Building the Kantorovich potential of three electrons on 9 sites of a face-centred cubic lattice

A finite lattice model has three electrons, at most one per site. With coordinates in units of 1/√2, the sites are A (2,0,0), B (3,0,1), C (2,1,1), D (1,1,2), E (2,2,2), F (0,1,3), G (1,2,3), H (0,3,3), J (1,1,4). The Coulomb pair energy 100/r is rounded to w = 100, 71, 58, 50, 45, 41, 38, 33, 30 at squared distances r² = 1, 2, 3, 4, 5, 6, 7, 9, 11. The mean occupations are ρ = A 0.4, B 0.2, C 0.2, D 0.4, E 0.4, F 0.4, G 0.2, H 0.4, J 0.4. A plan is a mixture of configurations (lists of occupied sites) with these means, and V is the least mean repulsion of any plan. No quantum state with these occupations has less.

The pair energies are
    B   C   D   E   F   G   H   J
A 100 100  58  50  38  38  30  33
B     100  58  58  38  41  30  38
C         100 100  50  58  41  45
D             100 100 100  58  71
E                  58 100  58  58
F                     100  71 100
G                         100 100
H                              58

Given any potential u on the sites, call a configuration's repulsion minus its sum of u its net energy. If c is the lowest of the 84 net energies, averaging gives V ≥ c + Σ u_i ρ_i. Start from the Hartree potential Σ_{j≠i} w_ij ρ_j, rounded: u = A 131, B 157, C 206, D 206, E 181, F 184, G 235, H 144, J 165. The lowest is CFG, with c = 208 − 206 − 184 − 235 = −417, so V ≥ −417 + 524 = 107.

If every lowest configuration has at most k electrons in a set S, but ρ(S) > k, raising u on S by δ gains δ(ρ(S) − k), until a fuller configuration ties. Each step scans many sets for an S with a large gain. It lists the configurations that are lowest, then one that ties with them soonest and its present net energy. A site written twice counts double, and is raised by 2δ.
1. S = ABCDEFHJ has ρ = 2.8 but gets 2 from CFG. CFH has 3 there, at 162 − 206 − 184 − 144 = −372, so δ = 45. Now u = (176, 202, 251, 251, 226, 229, 235, 189, 210), c = −507, V ≥ 143.
2. S = ADEFGHJ has ρ = 2.6 but gets 2 from CFG, CFH. AEF has 3 there, at 146 − 176 − 226 − 229 = −485, so δ = 22. Now u = (198, 202, 251, 273, 248, 251, 257, 211, 232), c = −551, V ≥ 156.2.
3. S = DEGH has ρ = 1.4 but gets 1 from AEF, CFG, CFH. BDH has 2 there, at 146 − 202 − 273 − 211 = −540, so δ = 11. Now u = (198, 202, 251, 284, 259, 251, 268, 222, 232), c = −562, V ≥ 160.6.
4. S = DEGJ has ρ = 1.4 but gets at most 1 from AEF, BDH, CFG, CFH. BDG has 2 there, at 199 − 202 − 284 − 268 = −555, so δ = 7. Now u = (198, 202, 251, 291, 266, 251, 275, 222, 239), c = −569, V ≥ 163.4.
5. S = J has ρ = 0.4 but gets none from AEF, BDG, BDH, CFG. CHJ has 1 there, at 144 − 251 − 222 − 239 = −568, so δ = 1. Now u = (198, 202, 251, 291, 266, 251, 275, 222, 240), c = −569, V ≥ 163.8.
6. S = ADJ has ρ = 1.2 but gets at most 1 from AEF, BDG, BDH, CFG, CHJ. ADG has 2 there, at 196 − 198 − 291 − 275 = −568, so δ = 1. Now u = (199, 202, 251, 292, 266, 251, 275, 222, 241), c = −570, V ≥ 164.
7. S = ABDEFFGGHHJJ has ρ = 4.2 but gets 4 from ADG, ADJ, AEF, BDG, BDH, CHJ, DEJ. DHJ has 5 there, at 187 − 292 − 222 − 241 = −568, so δ = 2. Now u = (201, 204, 251, 294, 268, 255, 279, 226, 245), c = −578, V ≥ 164.4.

The lowest configurations can now be mixed into ρ, and such a plan attains the bound:
probability | configuration | repulsion | sum of u
0.4 | AEF | 50 + 38 + 58 = 146 | 724
0.2 | BDG | 58 + 41 + 100 = 199 | 777
0.2 | CHJ | 41 + 45 + 58 = 144 | 722
0.2 | DHJ | 58 + 71 + 58 = 187 | 765
Hence V = 0.4·146 + 0.2·199 + 0.2·144 + 0.2·187 = 164.4, which is 97.8 below the mean field, Σ_{i<j} w_ij ρ_i ρ_j = 262.2. Relative to that 97.8, the gap was 59% initially, 8.4% after step 2, 1.0% after step 4 and 0.41% after step 6.

An error in the potential leaves the bound valid, at this price:
change | a lowest configuration | change in c | change in Σ u_i ρ_i | loss
u_A + 5 | ADG | −5 | 2 | 3
u_A − 5 | BDG | 0 | −2 | 2
u_E + 5 | AEF | −5 | 2 | 3
u_E − 5 | ADG | 0 | −2 | 2
u_H + 5 | BDH | −5 | 2 | 3
u_H − 5 | ADG | 0 | −2 | 2
u_B + 5 | BDG | −5 | 1 | 4
u_B − 5 | ADG | 0 | −1 | 1